TM gap above band 3 of a hexagonal photonic crystal of round rods, with plane group p31m

Light in the plane of an infinite crystal obeys −∇²E = (2πν)² εE, for the field perpendicular to the plane, where ν is 1 over the vacuum wavelength. The cell is spanned by two unit vectors 120° apart. With centres in fractional coordinates, ε = 4 in discs of radius 0.16 centred at (0, 0.4), (0.4, 0) and (0.6, 0.6); and ε = 1 elsewhere. Bound max ν₃(k) and min ν₄(k) over the Brillouin zone.

Bounds, including that on |k|, are rounded outwards (lower ones down, upper ones up). So are the percentages that bound gap/midgap, which come from the printed bounds on ν.

Wave vectors are listed in the reciprocal basis, so exp(2πi G·r) is periodic for integers G = (h, j), and |G|² = (4/3)[h² + hj + j²]. The discs fill f = 3×π×0.16²/(√3/2) ≈ 0.2786 of the cell. So ε has mean 1.836 and Fourier coefficients 3 × f F S, where F = 2J₁(x)/x at x = 2π|G| × radius, and S is the mean of exp(−2πi G·r) over the centres. These are the first few, with each entry calculated from unrounded values:

G | G² | x | F | S | coefficient
(1, 0) | 4/3 | 1.16 | 0.841 | −0.206 | −0.145
(1, 1) | 4 | 2.01 | 0.573 | −0.436 − 0.709i | −0.209 − 0.339i
(2, 0) | 16/3 | 2.32 | 0.462 | 0.539 | 0.208
(2, 1) | 28/3 | 3.07 | 0.203 | −0.064 + 0.438i | −0.011 + 0.074i
(3, 0) | 12 | 3.48 | 0.083 | 0.539 | 0.037
(2, 2) | 16 | 4.02 | −0.037 | −0.064 + 0.438i | 0.002 − 0.013i
(3, 1) | 52/3 | 4.19 | −0.064 | −0.436 − 0.709i | 0.023 + 0.038i

Write [g] for a function's matrix in the kept plane waves. Ritz's method, with [ε], gives upper bounds. By Cauchy–Schwarz, multiplication by a positive g is at least the operator that is [1/g]⁻¹ on those waves and 0 on the rest. Apply that to g = c − ε, with a constant c > 4. The omitted waves then decouple and see ε = c. So replacing [ε] by c − [1/g]⁻¹ gives lower bounds, so long as each omitted wave has |k + G|² ≥ cν².

Symmetry and time reversal leave 1/12 of the zone, a triangle with corners Γ = (0, 0), M = (1/2, 0) and K = (1/3, 1/3). There |k| ≤ 0.667, so c = (least omitted |G| − 0.667)²/0.97², rounded down, serves up to ν = 0.97. Where a coarse search puts the edges:

waves | next G² | c | ν₃ at Γ | ν₄ at M | time
13 | 16/3 | 2.86 | ≤ 0.692, no lower bound | ≤ 0.845, no lower bound | 4 ms
43 | 52/3 | 12.9 | [0.6729, 0.6788] | [0.8168, 0.8261] | 13 ms
121 | 48 | 41.6 | [0.67743, 0.67831] | [0.8233, 0.8250] | 72 ms
349 | 388/3 | 121 | [0.67804, 0.67824] | [0.82430, 0.82459] | 1.1 s

With 349 waves, the symmetry points and corners have:

k | vacuum ν² | ν₃ | ν₄
Γ | 0, 4/3 (×6) | [0.678, 0.679] | [0.908, 0.909]
M | 1/3 (×2), 1 (×2) | [0.635, 0.636] | [0.824, 0.825]
K | 4/9 (×3), 16/9 (×3) | [0.512, 0.514] | [0.908, 0.909]

The quadratic form is convex in k. So on a triangle, the top Ritz value in the centre's three lowest states is greatest at a corner, and bounds ν₃ from above. Five triangles give ν₃ ≤ 0.6905:

corners | its ν there
Γ, (1/8, 0), (1/12, 1/12) | 0.6905, 0.6721, 0.6694
(1/12, 1/12), (1/4, 0), (1/6, 1/6) | 0.6720, 0.6651, 0.6303
(1/8, 0), (1/4, 0), (1/12, 1/12) | 0.6721, 0.6573, 0.6700
(1/6, 1/6), M, K | 0.6325, 0.6733, 0.5228
(1/4, 0), M, (1/6, 1/6) | 0.6620, 0.6448, 0.6355

For ν₄, take the lower-bound form, replace it by its tangent in k at the centre, and add a large penalty, of rank three, on its own three lowest states there. The least eigenvalue is then at most ν₄², and concave in k, so it's least at a corner. Five triangles give ν₄ ≥ 0.8019:

corners | its ν there
Γ, (1/4, 0), (1/6, 1/6) | 0.8760, 0.8501, 0.8591
(1/6, 1/6), (1/3, 1/12), K | 0.8675, 0.8329, 0.8917
(1/4, 0), M, (1/6, 1/6) | 0.8484, 0.8019, 0.8640
(1/3, 1/12), (5/12, 1/6), K | 0.8286, 0.8651, 0.8993
(1/3, 1/12), M, (5/12, 1/6) | 0.8411, 0.8097, 0.8567

Now bisect the worst cell repeatedly, each half keeping its parent's bound if that is better.

triangles | max ν₃ ≤ | min ν₄ ≥ | gap/midgap ≥ | time
1 + 1 | 0.7840 | 0.7880 | 0.5% | 0.4 s
5 + 5 | 0.6905 | 0.8019 | 14.9% | 2.5 s
20 + 20 | 0.6783 | 0.8240 | 19.3% | 10 s
20 + 80 | 0.6783 | 0.8243 | 19.4% | 33 s

So 0.6783 < ν < 0.8243 has no TM mode. Conversely ν₃ ≥ 0.67804 at Γ and ν₄ ≤ 0.82459 at M, which encloses both edges and limits the ratio to 19.6%. Before rounding, the cutoff's uncertainty in those two levels makes up nearly all of the enclosures' combined width. Those two Ritz states hold 90% and 45% of their electric energy where ε = 4.

TE modes fill this gap: band 3 runs from below 0.566 at K to above 0.932 at Γ.

With 151 waves and other sizes:

radius | max ν₃ | min ν₄
0.13 | [0.733, 0.736] | [0.891, 0.893]
0.15 | [0.693, 0.696] | [0.847, 0.850]
0.17 | [0.662, 0.664] | [0.797, 0.800]
0.19 | [0.638, 0.640] | [0.745, 0.748]

Raising ε anywhere lowers every frequency, so 0.736 < ν < 0.745 stays free of TM modes even if each radius errs independently by up to 0.03.